Two-electron density-matrix bounds for SCHNO with C–H at 1.8 Å, (10e, 8o)

The model geometry is planar Cs, with these bond lengths in Å: C–S 1.73; C–N 1.27; N–O 1.17; C–H 1.07. Angles: C–N–O 180°, S–C–N 108°, H–C–N 123°. From there C–H is set to 1.8 Å, the pieces moving rigidly. H is the Coulomb Hamiltonian of 10 electrons in the 8 natural orbitals of a ¹A′ CASSCF/cc-pVDZ solution, with 14 inner orbitals (13 a′, 1 a″) kept full. This finite model is defined by its integrals in double precision, and its lower bounds say nothing about the continuum.

Orbitals (Cs labels; main atomic weights):
1 (a″): π(C–S); S 3p 88%, C 2p 11%
2 (a″): π(N–O); O 2p 68%, N 2p 29%
3 (a″): mixed π; N 2p 41%, C 2p 35%
4 (a′): in-plane π(N–O); O 2p 53%, N 2p 34%
5 (a′): σ(C–H); H 1s 42%, C 2p 33%
6 (a′): σ*(C–H); H 1s 49%, C 2p 15%, C 2s 10%
7 (a″): π*(C–S, C–N); C 2p 52%, N 2p 29%
8 (a′): in-plane π*(N–O); N 2p 46%, O 2p 27%

The determinant Φ with occupations |22222000⟩ lies at −564.9917 hartree. E is H's lowest singlet eigenvalue, in millihartree (mEh) from there, and −E will be called the correlation energy. How closely does each positivity condition bound E, and what does it forbid?

Energy bounds are rounded outwards (lower ones down, upper ones up). The gaps and percentages that follow come from the printed numbers, and are rounded down where marked ≥.

⟨H⟩ is linear in the one- and two-electron density matrices (the moments), so its minimum under conditions that every state obeys is a lower bound, here certified in interval arithmetic. The minimizing moments are called the optimum. With annihilators a, occupations n = a†a and their total N, ⟨B†B⟩ ≥ 0 for any linear combination B of monomials aa (D), a†a† (Q) or a†a (G). For aaa (T1) or a†aa (T2), the three-electron terms cancel in ⟨B†B + BB†⟩ ≥ 0. The moments are spin-invariant, and obey the sum rules ⟨X(N − 10)⟩ = ⟨XS_z⟩ = 0 for X = 1 or a†a. So the 10 electrons form 15 singlet and 30 triplet pairs, and the 6 holes 6 and 9. The 580 distinct moments fill blocks of these sizes.
operators | A′ | A″
D, Q, spin 0 | 20 | 16
D, Q, spin 1 | 12 | 16
G, spin 0 | 32 | 32
G, spin 1 | 32 | 32
T1, spin 1/2 | 84 | 84
T1, spin 3/2 | 28 | 28
T2, spin 1/2 | 256 | 256
T2, spin 3/2 | 112 | 112

H couples Φ by V = 133 mEh to a function with occupations |22220200⟩ that lies Δ = 558 above it, so those two alone reach about Δ/2 − √(V² + Δ²/4) = −30. Full CI (600 ¹A′ functions) gives a state Ψ with the leading weights |22222000⟩ 0.854, |22220200⟩ 0.045, |22022020⟩ 0.026, |22202002⟩ 0.014, |22202101⟩ 0.0081, |21212011⟩ 0.0074 and occupations 1.997, 1.983, 1.930, 1.919, 1.864, 0.138, 0.088, 0.081. Ψ proves E ≤ −135.295 and is numerically exact, so a lower bound's gap to that is its own slack. Among cheaper upper bounds, CISD (72 functions) gives −121.2, CISDT (236 functions) gives −125.9 and CISDTQ (461 functions) gives −134.78.

In the ladder, Pauli caps each spin orbital at one electron. An eigenvalue is the least value of a condition's mean square over B with coefficients of norm 1, and the last column has those below −10⁻⁵ of the next two conditions, at each optimum.
conditions | E ≥ | gap | gap over −E | seconds | eigenvalues
D | −7108 | 6972.705 | 5154% | 0.2 | Q −4.0, G −20
D+Pauli | −5774 | 5638.705 | 4168% | 0.1 | Q −1.0, G −7.7
DQ | −883 | 747.705 | 553% | 0.2 | G −1.7, T1 −0.48
DG | −189.0 | 53.705 | 40% | 0.2 | Q −0.12, T1 −0.084
DQG | −151.54 | 16.245 | 12% | 0.3 | T1 −0.019, T2 −0.026
DQG+T1 | −143.45 | 8.155 | 6.0% | 0.8 | T2 −0.0082
DQG+T2 | −136.271 | 0.976 | 0.72% | 6.3 | T1 −0.00019
DQG+T1+T2 | −136.266 | 0.971 | 0.72% | 7.3 | –

D alone lets orbital 5 [σ(C–H)] hold 3.98 electrons, and Pauli closes 19% of the D gap.

The D+Pauli optimum violates Q, for example on orbital 2 [π(N–O)]. For B = a†₂↑a†₂↓, B†B = (1−n₂↑)(1−n₂↓) = 1 − n₂↑ − n₂↓ + n₂↑n₂↓ has the mean 0.001 in Ψ, but −0.858 in that optimum. In all, Q closes 87% of the D+Pauli gap. Imposing this inequality alone gives E ≥ −5601, or 3.5% of the gain from Q.

The DQ optimum violates G, for example on orbitals 2 [π(N–O)], 3 [mixed π], 5 [σ(C–H)] and 6 [σ*(C–H)]. Take B₁ = a†₃↑a₆↓ and B₂ = a†₂↑a₅↓.
rounded mean of | Ψ | DQ
B₁†B₁ = (1−n₃↑)n₆↓ = n₆↓ − n₃↑n₆↓ | 0.003 | 0.144
B₂†B₂ = (1−n₂↑)n₅↓ = n₅↓ − n₂↑n₅↓ | 0.007 | 0.078
B₁†B₂ = a†₆↓a₃↑a†₂↑a₅↓ = −a†₂↑a†₆↓a₅↓a₃↑ | 0.000 | −0.255
In the last column the cross term's size exceeds the Cauchy–Schwarz limit √(0.144×0.078) = 0.106. For B = B₁ + B₂, ⟨B†B⟩ = 0.144 + 0.078 − 2×0.255 = −0.288, against 0.010 in Ψ. In all, G closes 98% of the DQ gap. Imposing this 2×2 block alone gives E ≥ −881, or 0.3% of the gain from G. All of G on these 4 orbitals gives E ≥ −866, or 2.3% of that gain.

The DG optimum violates Q, for example on orbital 1 [π(C–S)]. For B = a†₁↑a†₁↓, B†B = (1−n₁↑)(1−n₁↓) = 1 − n₁↑ − n₁↓ + n₁↑n₁↓ has the mean 0.001 in Ψ, but −0.048 in that optimum. In all, Q closes 70% of the DG gap. Imposing this inequality alone gives E ≥ −183.9, or 14% of the gain from Q.

The DQG optimum violates T1, for example on orbitals 5 [σ(C–H)], 6 [σ*(C–H)] and 8 [in-plane π*(N–O)]. For B = a₈↑a₆↑a₅↑ (braces are anticommutators), {B†, B} = n₅↑n₆↑n₈↑ + (1−n₅↑)(1−n₆↑)(1−n₈↑) = 1 − n₅↑ − n₆↑ − n₈↑ + n₅↑n₆↑ + n₅↑n₈↑ + n₆↑n₈↑ has the mean 0.001 in Ψ, but −0.009 in that optimum. In all, T1 closes 50% of the DQG gap. Imposing this inequality alone gives E ≥ −151.03, or 6.3% of the gain from T1. All of T1 on these 3 orbitals gives E ≥ −150.98, or 6.9% of that gain.

The DQG optimum violates T2, for example on orbitals 3 [mixed π], 7 [π*(C–S, C–N)] and 8 [in-plane π*(N–O)]. For B = a†₈↓a₇↑a₃↑, {B†, B} = n₃↑n₇↑(1−n₈↓) + (1−n₃↑)(1−n₇↑)n₈↓ = n₈↓ + n₃↑n₇↑ − n₃↑n₈↓ − n₇↑n₈↓ has the mean 0.007 in Ψ, but −0.005 in that optimum. In all, T2 closes 94% of the DQG gap. Imposing this inequality alone gives E ≥ −151.43, or 0.7% of the gain from T2. All of T2 on these 3 orbitals gives E ≥ −151.15, or 2.6% of that gain.

The DQG+T1 optimum violates T2, for example on orbitals 2 [π(N–O)], 3 [mixed π], 4 [in-plane π(N–O)] and 7 [π*(C–S, C–N)]. Take B₁ = a†₄↓a₇↑a₄↑, B₂ = a†₂↓a₇↑a₃↑ and B₃ = a†₂↓a₇↑a₂↑.
rounded mean of | Ψ | DQG+T1
{B₁†, B₁} = n₄↑(1−n₄↓)n₇↑ + (1−n₄↑)n₄↓(1−n₇↑) = n₄↓ − n₄↑n₄↓ + n₄↑n₇↑ − n₄↓n₇↑ | 0.01364 | 0.01433
{B₂†, B₂} = (1−n₂↓)n₃↑n₇↑ + n₂↓(1−n₃↑)(1−n₇↑) | 0.00275 | 0.01095
{B₃†, B₃} = n₂↑(1−n₂↓)n₇↑ + (1−n₂↑)n₂↓(1−n₇↑) | 0.00116 | 0.00131
{B₁†, B₂} = [n₇↑ + (1−n₇↑)]a†₂↓a†₄↑a₄↓a₃↑ = a†₂↓a†₄↑a₄↓a₃↑ | 0.00031 | 0.00132
{B₁†, B₃} = [n₇↑ + (1−n₇↑)]a†₂↓a†₄↑a₄↓a₂↑ = a†₂↓a†₄↑a₄↓a₂↑ | −0.00156 | −0.00344
{B₂†, B₃} = [(1−n₂↓)n₇↑ − n₂↓(1−n₇↑)]a†₃↑a₂↑ = −(n₂↓ − n₇↑)a†₃↑a₂↑ | 0.00021 | 0.00236
For B = B₁ − B₂ + 4B₃, the last column gives ⟨B†B + BB†⟩ = 0.01433 + 0.01095 + 16×0.00131 − 2×0.00132 − 8×0.00344 − 8×0.00236 = −0.00280, against 0.02017 in Ψ. In all, T2 closes 88% of the DQG+T1 gap. Imposing this 3×3 block alone gains next to nothing. All of T2 on these 4 orbitals gives E ≥ −143.43, or 0.3% of the gain from T2.

The optima's moments, here and above, are uncertified. In this selection, n with no arrow counts both spins, and S is an orbital's spin.
rounded mean of | Ψ | DQG+T1+T2 | DQG+T1 | DQG | DQ
n₁ | 1.997 | 1.996 | 1.983 | 1.982 | 1.934
n₂ | 1.983 | 1.982 | 1.976 | 1.970 | 1.360
n₃ | 1.930 | 1.927 | 1.905 | 1.879 | 1.274
n₄ | 1.919 | 1.918 | 1.915 | 1.912 | 1.604
n₅ | 1.864 | 1.861 | 1.857 | 1.850 | 1.087
n₆ | 0.138 | 0.142 | 0.174 | 0.206 | 1.092
n₇ | 0.088 | 0.091 | 0.096 | 0.094 | 0.761
n₈ | 0.081 | 0.083 | 0.094 | 0.107 | 0.888
a†₆↑a†₆↓a₅↓a₅↑ | −0.211 | −0.213 | −0.215 | −0.223 | 0.034
a†₇↑a†₇↓a₃↓a₃↑ | −0.165 | −0.166 | −0.167 | −0.170 | −0.179
a†₈↑a†₈↓a₄↓a₄↑ | −0.123 | −0.123 | −0.133 | −0.135 | 0.016
S₆·S₈ | −0.016 | −0.016 | −0.014 | −0.018 | −0.046
S₂·S₇ | −0.009 | −0.009 | −0.008 | −0.007 | −0.068

So −136.266 ≤ E ≤ −135.295. CISD provably holds at least 121.2/151.54 ≥ 79.9% of the correlation energy by DQG, and 121.2/136.266 ≥ 88.9% by DQG+T1+T2.